Temple's bound with a proved gap for an 11-site piece of the triangular lattice in the Hubbard model

The sites, with one orbital each, lie on a triangular grid:

 1   2           3
   4   5   6   7   8
     9  10      11

The 17 nearest-neighbour bonds are 1–2, 4–5–6–7–8, 9–10, 1–4, 2–4, 2–5, 3–7, 3–8, 4–9, 5–9, 5–10, 6–10, 7–11 and 8–11. The Hamiltonian is H = −t Σ hᵢⱼ + U Σ nᵢ↑nᵢ↓, where hᵢⱼ = Σσ (c†ᵢσ cⱼσ + h.c.) hops along a bond. Here t = 1 and U = 4, so energies are in units of t.

With five electrons and total spin 1/2, this finite lattice model has 5,445 multiplets, with energies E₀ ≤ E₁ ≤ …. We bound E₀ from both sides, using only products of the Hamiltonian with vectors.

Bounds are rounded outwards: lower ones (including Temple's ρ) down, and upper ones (the mean energies) up. Differences and percentages come from the printed numbers.

Temple's inequality says that a state with mean energy m and variance σ² gives E₀ ≥ m − σ²/(ρ − m), provided that m < ρ ≤ E₁. It follows from ⟨(H − E₀)(H − ρ)⟩ ≥ 0. A Ritz value for E₁ is an upper bound, so it can't serve as ρ. But the repulsion is positive, so no level Eⱼ falls as U grows, and at U = 0 all are known. The one-electron levels are −3.4335, −2.6635, −1.5828, −0.3245, 0, 0.5479, 0.7189, 1.2871, 1.5729, 1.7956 and 2.0819. Listing their occupations from the lowest up, the free doublets begin:

level | occupations | energy
E₀ | 221 | −13.7768
E₁ | 212 | −12.6961
E₂ | 2201 | −12.5185
E₃ | 22001 | −12.1940
E₄ | 122 | −11.9261
E₅ | 220001 | −11.6461

The free E₁ gives ρ = −12.697, but at U = 4 the best trial state has m = −12.2281685, which is above it. So start from E₅ ≥ −11.647 and raise U in steps, with the start and the steps planned from the numerical low spectrum up to the final U. Eⱼ ≥ x means that at most j levels lie below x, so finding i of them in a window under x leaves at most j − i below the window, there and at all larger U. Residuals verify each value to 10⁻⁴ (0.2 s in all, without the planning).

U | known | eigenvalues found below that | conclusion
0.5 | E₅ ≥ −11.647 | −11.6609 | E₄ ≥ −11.661
0.95 | E₄ ≥ −11.661 | −11.6881 | E₃ ≥ −11.689
1.7 | E₃ ≥ −11.689 | −11.7058 | E₂ ≥ −11.706
2 | E₂ ≥ −11.706 | −11.7400 | E₁ ≥ −11.741

So ρ = −11.741 is valid at U = 4, whereas such a chain from E₃ or E₄ is estimated to end near −12.24 or −11.96. The trial states are Lanczos vectors grown from the free ground doublet, which has Σ⟨nᵢ↑nᵢ↓⟩ = 0.0183 + 0.0413 + 2×0.0298 + 0.0678 + 0.0846 + 0.0308 + 0.1108 + 0.0791 + 0.0276 + 0.0400 = 0.5599, and so m ≈ −13.7768 + 4×0.5599. The tridiagonal matrix begins with −11.54, −2.15, 3.32, −0.64, 0.80 on its diagonal and 2.52, 3.12, 6.44, 4.51 beside it. Lehmann's bound is Temple's for the vector of the same Krylov space that makes it highest. Widths are shares of the 0.692 that m gains in all.

Lanczos steps | m ≥ E₀ | σ² | ρ − m | Temple | width | Lehmann | width
0 | −11.536 | 6.36 | −0.205 | no bound | – | no bound | –
1 | −12.171 | 0.578 | 0.430 | −13.52 | 195% | −13.43 | 182%
2 | −12.211 | 0.111 | 0.470 | −12.45 | 35% | −12.41 | 29%
3 | −12.2237 | 0.0293 | 0.4827 | −12.285 | 8.9% | −12.270 | 6.7%
4 | −12.226 | 0.00889 | 0.485 | −12.245 | 2.7% | −12.240 | 2.0%
6 | −12.2277 | 0.00193 | 0.4867 | −12.2317 | 0.58% | −12.2296 | 0.27%
8 | −12.22805 | 0.000653 | 0.48705 | −12.2294 | 0.20% | −12.22856 | 0.074%
10 | −12.22815 | 0.000113 | 0.48715 | −12.22839 | 0.035% | −12.22827 | 0.017%
12 | −12.2281685 | 0.000016 | 0.4871685 | −12.228202 | 0.0048% | −12.228187 | 0.0027%

Taking E₀ ≈ −12.2281685, after two steps the upper bound is off by 0.017 and Temple's by 0.22. The inequality allows the admixed states to sit at ρ, 0.487 above E₀, while their typical excitation energy σ²/(m − E₀) is 0.111/0.017 ≈ 6.5. The numerical E₁ ≈ −11.111 in place of ρ would narrow Temple's last bracket by a factor of 2.29. Temple's last bound is −12.228202, and Lehmann's best gives −12.228187 ≤ E₀ ≤ −12.2281685. This doublet is nondegenerate, with the next at least 0.4871685 higher.